Ternary alloy on the bcc lattice: how to share the energy among clusters

The infinite bcc lattice consists of the integer points (x, y, z) with all three coordinates even or all odd, with metric R² = x² + y² + z². Each site holds an atom X, Y or Z. An X or Y has the energy −μ, and a pair of them has V, labelled by its symmetry class and species. Z has no energy.

class | R² | example | pairs per site
1 | 3 | (0,0,0) to (1,1,1) | 4
2 | 4 | (0,0,0) to (2,0,0) | 3

Bound the ground-state energy per site, E₀, for (V₁_XX, V₁_YY, V₁_XY, V₂_XX, V₂_YY, V₂_XY, μ_X, μ_Y) = (5, 2, 1, −2, 2, 1, 1, 10), (4, 3, 3, 1, 3, −1, 13, 3) and (4, 4, 1, 2, 1, 1, 17, 20).

With θ and P the fractions of sites and of ordered pairs that hold those species, the energy per site is E = 4V₁_XX P₁_XX + 4V₁_YY P₁_YY + 8V₁_XY P₁_XY + 3V₂_XX P₂_XX + 3V₂_YY P₂_YY + 6V₂_XY P₂_XY − μ_X θ_X − μ_Y θ_Y. If a cluster's energy ε averages to E over its symmetry images, then E₀ ≥ min ε. Equal shares divide each coefficient by the number of such terms in the cluster. Optimized shares, from a linear program, move weight between terms that are congruent under the lattice's symmetries. Consistent marginals also allow differences of congruent products that are not in H, which average to zero too. Every bound is checked exactly on all states. The clusters need not be nested, and a site's letter also stands for its value.

sites | cluster | terms in θ_X, θ_Y, P₁_XX, P₁_YY, P₁_XY, P₂_XX, P₂_YY, P₂_XY | states up to symmetry
4 | a (0,0,0), b (2,0,0), c (1,−1,1), d (1,1,1) | 4, 4, 4, 4, 8, 2, 2, 4 | 21
6 | a (1,1,−1), b (0,0,0), c (2,0,0), d (0,2,0), e (2,2,0), f (1,1,1) | 6, 6, 8, 8, 16, 5, 5, 10 | 126
7 | a (0,0,0), b (0,2,0), c (2,2,0), d (1,1,1), e (0,0,2), f (2,0,2), g (2,2,2) | 7, 7, 6, 6, 12, 6, 6, 12 | 276
9 | a (0,0,0), b (2,0,0), c (0,2,0), d (2,2,0), e (1,1,1), f (0,0,2), g (2,0,2), k (0,2,2), l (2,2,2) | 9, 9, 8, 8, 16, 12, 12, 24 | 801

The 4-site cluster can be checked by hand. The table below lists its states up to symmetry, with their sums of the terms in θ_X, θ_Y, P₁_XX, P₁_YY, P₁_XY, P₂_XX, P₂_YY, P₂_XY, and their energies.
For (5, 2, 1, −2, 2, 1, 1, 10), equal shares for (θ_X, θ_Y, P₁_XX, P₁_YY, P₁_XY, P₂_XX, P₂_YY, P₂_XY) are (−1/4, −5/2, 5, 2, 1, −3, 3, 3/2), which gives ε₁ ≥ −4.
For (4, 3, 3, 1, 3, −1, 13, 3), equal shares are (−13/4, −3/4, 4, 3, 3, 3/2, 9/2, −3/2), which gives ε₂ ≥ −11/2.
For (4, 4, 1, 2, 1, 1, 17, 20), equal shares are (−17/4, −5, 4, 4, 1, 3, 3/2, 3/2), which gives ε₃ ≥ −43/4.

abcd | sums of its terms | 4ε₁ | 4ε₂ | 4ε₃
ZZZZ | 0, 0, 0, 0, 0, 0, 0, 0 | 0 | 0 | 0
ZZZX | 1, 0, 0, 0, 0, 0, 0, 0 | −1 | −13 | −17
ZZZY | 0, 1, 0, 0, 0, 0, 0, 0 | −10 | −3 | −20
ZZXX | 2, 0, 0, 0, 0, 1, 0, 0 | −14 | −20 | −22
ZZXY | 1, 1, 0, 0, 0, 0, 0, 1 | −5 | −22 | −31
ZZYY | 0, 2, 0, 0, 0, 0, 1, 0 | −8 | 12 | −34
ZXZX | 2, 0, 1, 0, 0, 0, 0, 0 | 18 | −10 | −18
ZXZY | 1, 1, 0, 0, 1, 0, 0, 0 | −7 | −4 | −33
ZXXX | 3, 0, 2, 0, 0, 1, 0, 0 | 25 | −1 | −7
ZXXY | 2, 1, 1, 0, 1, 0, 0, 1 | 18 | −7 | −28
ZXYY | 1, 2, 0, 0, 2, 0, 1, 0 | −1 | 23 | −43
ZYZY | 0, 2, 0, 1, 0, 0, 0, 0 | −12 | 6 | −24
ZYXX | 2, 1, 0, 0, 2, 1, 0, 0 | −16 | 1 | −34
ZYXY | 1, 2, 0, 1, 1, 0, 0, 1 | −3 | −1 | −31
ZYYY | 0, 3, 0, 2, 0, 0, 1, 0 | −2 | 33 | −22
XXXX | 4, 0, 4, 0, 0, 2, 0, 0 | 52 | 24 | 20
XXXY | 3, 1, 2, 0, 2, 1, 0, 1 | 29 | 14 | −13
XXYY | 2, 2, 0, 0, 4, 1, 1, 0 | −6 | 40 | −40
XYXY | 2, 2, 1, 1, 2, 0, 0, 2 | 26 | 8 | −22
XYYY | 1, 3, 0, 2, 2, 0, 1, 1 | 11 | 38 | −25
YYYY | 0, 4, 0, 4, 0, 0, 2, 0 | 16 | 72 | −4

For (5, 2, 1, −2, 2, 1, 1, 10), take species Y where x + y + z ≡ 0 mod 4; species Z for 2; otherwise species X (4-site cell). Its moments (θ_X, θ_Y, P₁_XX, P₁_YY, P₁_XY, P₂_XX, P₂_YY, P₂_XY) are (1/2, 1/4, 0, 0, 1/4, 1/2, 0, 0), so E₀ ≤ −4. The table gives a lowest state of each cluster under equal shares, and its lower bounds. Gaps, in brackets, are relative to the ordering energy (a uniformly random configuration’s energy minus this one’s), 1 + 4 = 5. Consistent marginals gain nothing over optimized shares on these clusters. An entry “same” repeats the bound to its left.

sites | lowest state | equal | optimized
4 | ZYXX | −4 | same
6 | ZXXXXZ | −82/15 (29%) | −4
7 | XXXZXXX | −48/7 (57%) | −4
9 | XXXXZXXXX | −62/9 (58%) | −4

So E₀ = −4. On 6 sites equal shares pick ZXXXXZ, which, averaged over the cluster's symmetries, gives ⟨aˣfˣ⟩ = 0 but ⟨bˣcˣ⟩ = 1 (aˣ is 1 if a holds X, and otherwise 0), although these are congruent.

For (4, 3, 3, 1, 3, −1, 13, 3), take species Y where x + y + z ≡ 0 mod 4; species X for 2; otherwise species Z (4-site cell). Its moments are (1/4, 1/4, 0, 0, 0, 0, 0, 1/4), so E₀ ≤ −11/2. Gaps, in brackets, are relative to the ordering energy, 10/9 + 11/2 = 119/18. Consistent marginals gain nothing over optimized shares on these clusters.

sites | lowest state | equal | optimized
4 | ZZXY | −11/2 | same
6 | ZXYYXZ | −116/15 (34%) | −11/2
7 | XYXZYXY | −69/7 (66%) | −11/2
9 | XYYXZYXXY | −91/9 (70%) | −11/2

So E₀ = −11/2. On 6 sites equal shares pick ZXYYXZ, which gives ⟨bʸ⟩ = 1/2 but ⟨aʸ⟩ = 0.

For (4, 4, 1, 2, 1, 1, 17, 20), take species X where x + y + z ≡ 0 mod 4; species Z for 2; otherwise species Y (4-site cell). Its moments are (1/4, 1/2, 0, 0, 1/4, 0, 1/2, 0), so E₀ ≤ −43/4. Gaps, in brackets, are relative to the ordering energy, −56/9 + 43/4 = 163/36. Consistent marginals gain nothing over optimized shares on these clusters.

sites | lowest state | equal | optimized
4 | ZXYY | −43/4 | same
6 | ZYYYYX | −353/30 (22%) | −43/4
7 | YYYZYYY | −99/7 (75%) | −43/4
9 | YYYYZYYYY | −133/9 (89%) | −43/4

So E₀ = −43/4. On 6 sites equal shares pick ZYYYYX, which gives ⟨aˣbʸ⟩ = 1/2 but ⟨aʸbˣ⟩ = 0.

The linear programs for the two largest clusters took 0.1 s on 7 sites and 0.3 s on 9 sites.